Spectral gap of a quantum graph with twelve vertices and 17 wires

The wires are AB, AD, BH, BJ, CD, CE, EF, EH, GH, IK of length 1; AC, DF, DG, FI, GI, GJ, JL of length 2. The Hamiltonian is −d²/dx², with ψ continuous and outgoing slopes that add up to zero at each vertex, so λ₁ = 0. Bound the gap λ₂. Does deleting a wire raise it or lower it?

Bounds are rounded outwards (lower ones down, upper ones up). Percentages and ratios come from the printed bounds.

Cutting IK or JL disconnects the graph, so rearrangement compares it only with an interval of the same length 24 (Nicaise): λ₂ ≥ π²/576 ≥ 0.0171.

From above, take ψ linear on each wire, with A = 1, B = 3, C = −1, D = −1, E = −2, F = −4, G = 0, H = 1, I = −6, J = 7, K = −7, L = 12.

wire | ℓ | ∫ψ′² | ∫ψ | ∫ψ²
AB | 1 | 4 | 2 | 13/3
AC | 2 | 2 | 0 | 2/3
AD | 1 | 4 | 0 | 1/3
BH | 1 | 4 | 2 | 13/3
BJ | 1 | 16 | 5 | 79/3
CD | 1 | 0 | −1 | 1
CE | 1 | 1 | −3/2 | 7/3
DF | 2 | 9/2 | −5 | 14
DG | 2 | 1/2 | −1 | 2/3
EF | 1 | 4 | −3 | 28/3
EH | 1 | 9 | −1/2 | 1
FI | 2 | 2 | −10 | 152/3
GH | 1 | 1 | 1/2 | 1/3
GI | 2 | 18 | −6 | 24
GJ | 2 | 49/2 | 7 | 98/3
IK | 1 | 1 | −13/2 | 127/3
JL | 2 | 25/2 | 19 | 554/3
all | 24 | 108 | 1 | 399

With its mean removed, λ₂ ≤ 108/(399 − 1²/24) = 2592/9575 ≤ 0.2708.

On all such functions, ∫ψ′² − 0.24∫ψ² has the diagonal (2.18, 2.76, 2.18, 2.52, 2.76, 1.6, 1.94, 2.76, 1.6, 1.6, 0.92, 0.34) and the off-diagonals −1.04 for ℓ = 1 and −0.58 for ℓ = 2. Of its pivots 2.18, 2.26, 1.99, 0.963, 1.68, −0.042, 14.3, 10.9, 1.76, 1.45, 0.254, 0.060, one is negative, so these functions' gap exceeds 0.24. The rest of a general ψ vanishes at the vertices, adds its energy without a cross term, and costs at least π²/4. By Cauchy–Schwarz, 1/λ₂ ≤ 1/0.24 + 4/π², so λ₂ ≥ 0.2187. Dividing the wires into equal elements, the same two arguments give:

length | nodes | lower | upper | width/upper | time
1 | 19 | 0.2467 | 0.2531 | 2.5% | 2 ms
1/2 | 43 | 0.2476 | 0.2493 | 0.68% | 3 ms
1/4 | 91 | 0.24786 | 0.24826 | 0.16% | 5 ms
1/8 | 187 | 0.247912 | 0.248010 | 0.040% | 20 ms

On a wire of length ℓ, a solution of energy k² is fixed by its end values, which allows an exact count. The number of levels below k² is Σ⌊kℓ/π⌋ plus the number of negative Gaussian pivots of the vertex matrix with diagonal Σ cot kℓ and off-diagonals −1/sin kℓ.

Here every kℓ is below π, so only the pivots count.

k | pivots, A to L | count
0.49792 | 4.33, 4.51, 3.93, 1.74, 3.12, −0.802, 6.86, 12.7, 3.33, 2.69, 0.427, 3.2×10⁻⁵ | 1
0.49793 | 4.33, 4.51, 3.93, 1.74, 3.12, −0.802, 6.86, 12.7, 3.33, 2.68, 0.427, −2.6×10⁻⁵ | 2

The count alone gives 0.2479243 ≤ λ₂ ≤ 0.2479343, and its lower bound is 14 times the first one.

Deleting a wire removes both a connection and some length. The same count is repeated for each wire that lies on a loop.

deleted | trial ψ at its vertices | new λ₂ ≥ | new λ₂ ≤ | change of midpoint
GJ | 0, 7 | 0.18714 | 0.18715 | −25%
GI | 0, −6 | 0.16531 | 0.16532 | −33%
BJ | 3, 7 | 0.14139 | 0.14140 | −43%
DF | −1, −4 | 0.23765 | 0.23766 | −4.1%
EH | −2, 1 | 0.20873 | 0.20874 | −16%
AB | 1, 3 | 0.18871 | 0.18872 | −24%
AC | 1, −1 | 0.24277 | 0.24278 | −2.1%
AD | 1, −1 | 0.22990 | 0.22991 | −7.3%
BH | 3, 1 | 0.21368 | 0.21369 | −14%
EF | −2, −4 | 0.21053 | 0.21054 | −15%
FI | −4, −6 | 0.21537 | 0.21538 | −13%
CE | −1, −2 | 0.24600 | 0.24601 | −0.78%
DG | −1, 0 | 0.24109 | 0.24110 | −2.8%
GH | 0, 1 | 0.24685 | 0.24686 | −0.43%
CD | −1, −1 | 0.24874 | 0.24875 | +0.33%

Among these, the largest rise is 0.33%, for CD, and the largest fall is 43%, for BJ.